Casimir inequalities for a spin-(½, 3/2, 1) Heisenberg strip with three sites, one triangle and one hexagon per cell

Each cell n ∈ ℤ has spins aₙ, bₙ and cₙ of lengths ½, 3/2 and 1 (ħ = 1), and

H = Σₙ [2 (aₙ·bₙ + aₙ·bₙ₊₁ + bₙ·cₙ + cₙ·aₙ₊₂) + aₙ·cₙ].

Bound the ground-state energy per cell, e, in exact rationals by adding angular momenta.

Bounds are rounded outwards (lower ones down, upper ones up), but a fraction's decimal after ≈ is rounded to the nearest. The gap and percentages come from the printed bounds.

Averaged over n, let x = ⟨aₙ·bₙ⟩, y = ⟨aₙ·cₙ⟩, z = ⟨aₙ·bₙ₊₁⟩, u = ⟨bₙ·cₙ⟩ and v = ⟨cₙ·aₙ₊₂⟩, so that e = 2x + y + 2z + 2u + 2v. A block here is two groups of spins, with one coupling inside each and one between them. The pairs in a group of total length A add up to [A(A + 1) − Σs(s + 1)]/2, and groups of lengths A ≥ B have a scalar product in [−B(A + 1), AB]. A block's lowest level is a linear inequality on the means, and a linear program combines these.

Single bonds give x ≥ −5/4, y ≥ −1, z ≥ −5/4, u ≥ −5/2 and v ≥ −1, so e ≥ −5/2 − 1 − 5/2 − 5 − 2 = −13.

Blocks of three spins:
- With a₁ + c₁ of length ½ or 3/2, 3 b₁·(a₁ + c₁) + 5 a₁·c₁ is at least −15/4 − 5 = −35/4 or −45/4 + 5/2 = −35/4, so 3x + 5y + 3u ≥ −35/4 (the last optimum had −65/4).
- a₁·(b₁ + b₂) ≥ −½×(3 + 1), so x + z ≥ −2 (was −5/2).
- a₃·(c₁ + b₄) ≥ −½×(5/2 + 1), so z + v ≥ −7/4 (was −9/4).
- c₁·(b₁ + a₃) ≥ −1×(2 + 1), so u + v ≥ −3 (was −7/2).
Then e = (1/5)(3x + 5y + 3u) + (7/5)(x + z) + (3/5)(z + v) + (7/5)(u + v) ≥ −7/4 − 14/5 − 21/20 − 21/5 = −49/5 = −9.8. An optimal point is x = −1, y = 1/5, z = −1, u = −9/4, v = −3/4.

Blocks of up to four spins:
- With a₁ + b₁ of length 1 or 2, 2 c₁·(a₁ + b₁) + a₁·b₁ is at least −4 − 5/4 = −21/4 or −6 + 3/4 = −21/4, so x + 2y + 2u ≥ −21/4.
- a₃·(c₁ + b₃ + b₄) ≥ −½×(4 + 1), so x + z + v ≥ −5/2 (was −11/4).
Then e = (1/2)(x + 2y + 2u) + (x + z) + (1/2)(x + z + v) + (1/2)(z + v) + (u + v) ≥ −21/8 − 2 − 5/4 − 7/8 − 3 = −39/4 = −9.75. An optimal point is x = −3/4, y = 1/4, z = −5/4, u = −5/2, v = −1/2. Such blocks of five or six gain nothing in x, y, z, u and v alone.

Bring in the uncoupled p = ⟨aₙ·aₙ₊₁⟩, which must cancel in the end:
- With a₂ + b₂ of length 1 or 2, (a₁ + c₂)·(a₂ + b₂) + a₂·b₂ is at least −5/2 − 5/4 = −15/4 or −9/2 + 3/4 = −15/4, so x + y + z + u + p ≥ −15/4.
- a₁·a₂ ≤ ½×½, so p ≤ 1/4.
Then e = (x + y + z + u + p) + (x + z + v) + (u + v) − p ≥ −15/4 − 5/2 − 3 − 1/4 = −19/2 = −9.5. An optimal point is x = −3/4, y = 1/14, z = −29/28, u = −16/7, v = −5/7, p = 1/4.

Bring in the uncoupled q = ⟨cₙ·bₙ₊₁⟩, r = ⟨bₙ·bₙ₊₁⟩ and t = ⟨bₙ·aₙ₊₂⟩, which must cancel in the end:
- With b₁ + c₁ + b₂ of length 0, 1, 2, 3 or 4, 6 a₁·(b₁ + c₁ + b₂) + b₁·c₁ + b₁·b₂ + c₁·b₂ is at least −19/4, −39/4, −43/4, −43/4 or −39/4, so 6x + 6y + 6z + u + q + r ≥ −43/4.
- With b₁ + b₂ of length 0, 1, 2 or 3, 6 a₁·(b₁ + b₂) + b₁·b₂ is at least 0 − 15/4 = −15/4, −6 − 11/4 = −35/4, −9 − 3/4 = −39/4 or −12 + 9/4 = −39/4, so 6x + 6z + r ≥ −39/4.
- With a₂ + b₂ + a₃ of length ½, 3/2 or 5/2, −b₁·(a₂ + b₂ + a₃) + a₂·b₂ + a₂·a₃ + b₂·a₃ is at least −3/4 − 9/4 = −3, −9/4 − 3/4 = −3 or −15/4 + 7/4 = −2, so x + p − r − t ≥ −3.
- With b₁ + a₃ of length 1 or 2, 2 c₁·(b₁ + a₃) + b₁·a₃ is at least −4 − 5/4 = −21/4 or −6 + 3/4 = −21/4, so 2u + 2v + t ≥ −21/4.
- With b₁ + c₁ of length ½, 3/2 or 5/2, −b₂·(b₁ + c₁) + b₁·c₁ is at least −3/4 − 5/2 = −13/4, −9/4 − 1 = −13/4 or −15/4 + 3/2 = −9/4, so u − q − r ≥ −13/4.
Then e = (1/6)(6x + 6y + 6z + u + q + r) + (2/9)(x + z + v) + (1/9)(6x + 6z + r) + (1/9)(x + p − r − t) + (1/9)(z + v) + (13/9)(u + v) + (1/9)(2u + 2v + t) + (1/6)(u − q − r) − (1/9)p ≥ −43/24 − 5/9 − 13/12 − 1/3 − 7/36 − 13/3 − 7/12 − 13/24 − 1/36 = −85/9 ≈ −9.4444. An optimal point is x = −3/4, y = 7/18, z = −7/6, u = −29/12, v = −7/12, p = 1/4, q = −11/12, r = 7/4, t = 3/4.

All two-group blocks of up to six among nine consecutive spins (ordered a₁, b₁, c₁, a₂, …), with 24 unknowns, give e ≥ −9.2087 from 23 inequalities, a separate certificate that is not printed. The uncoupled p, q, r and t were picked with hindsight, by trying subsets of the means in this program's certificate.

From above, take products of blocks in which two groups at full length are coupled to their least total spin. The projection theorem gives the moments, and a bond between blocks has their product. Periods of 1, 2 and 3 cells were searched.
- Single spins, repeated every cell: point a₁, c₁ up and b₁ down. Then x = −3/4, y = 1/2, z = −3/4, u = −3/2 and v = 1/2, so e ≤ −9/2 = −4.5.
- Pairs, repeated every cell: couple b₁ with c₁ to total spin ½, pointing down, so that ⟨b₁·c₁⟩ = −5/2, ⟨bᶻ₁⟩ = −5/6 and ⟨cᶻ₁⟩ = 1/3; point a₁ up. Then x = −5/12, y = 1/6, z = −5/12, u = −5/2 and v = 1/6, so e ≤ −37/6 ≈ −6.1667.
- Up to five spins, repeated every cell: couple a₁ + c₂ (spin 3/2) with b₂ to a singlet, so that ⟨a₁·b₂⟩ = −5/4 and ⟨b₂·c₂⟩ = −5/2. Then x = 0, y = 0, z = −5/4, u = −5/2 and v = 0, so e ≤ −15/2 = −7.5.

Numerically, locally translation-invariant density matrices on 8 spins certify e ≥ −9.016 (2 s for the best cluster tried), and a matrix-product state of bond dimension 32 certifies e ≤ −8.299 (3 s). The gap between the rational bounds −9.2087 (from all two-group blocks) and −15/2 is 1.71, about 21% of |e| ≈ 8.299.

The matrix-product state has x = −0.5767, y = 0.2673, z = −0.9356, u = −2.3186, v = −0.4527, p = 0.1152, q = −0.4458, r = 0.8055 and t = 0.4777 (uncertified). Its excess over −85/9, which includes its own error, is the sum of each inequality's slack times its multiplier:

inequality | slack | multiplier | product
6x + 6y + 6z + u + q + r ≥ −43/4 | 1.3211 | 1/6 | 0.2202
x + z + v ≥ −5/2 | 0.5350 | 2/9 | 0.1189
6x + 6z + r ≥ −39/4 | 1.4817 | 1/9 | 0.1646
x + p − r − t ≥ −3 | 1.2553 | 1/9 | 0.1395
z + v ≥ −7/4 | 0.3617 | 1/9 | 0.0402
u + v ≥ −3 | 0.2287 | 13/9 | 0.3303
2u + 2v + t ≥ −21/4 | 0.1851 | 1/9 | 0.0206
u − q − r ≥ −13/4 | 0.5717 | 1/6 | 0.0953
p ≤ 1/4 | 0.1348 | 1/9 | 0.0150

These products, from the rounded means, add up to 1.1446.

With coupling J on the x, z, u and v bonds, e = Jx + y + Jz + Ju + Jv. Keep to coupled pairs. Other blocks then matter too:
- a₁·(c₁ + b₂) ≥ −½×(5/2 + 1), so y + z ≥ −7/4.
- a₃·(c₁ + c₃) ≥ −½×(2 + 1), so y + v ≥ −3/2.
- a₃·(c₁ + c₃ + b₄) ≥ −½×(7/2 + 1), so y + z + v ≥ −9/4.

J | optimal x, y, z, u, v | e ≥
0 to 3/8 | −1/4, −1, −3/4, −1, −1/2 | −1 − (5/2)J
3/8 to 3/5 | −7/12, −1/2, −3/4, −3/2, −1 | −1/2 − (23/6)J
3/5 to 1 | −3/4, 1/8, −9/8, −19/8, −5/8 | 1/8 − (39/8)J
1 to 4 | −3/4, 1/4, −5/4, −5/2, −1/2 | 1/4 − 5J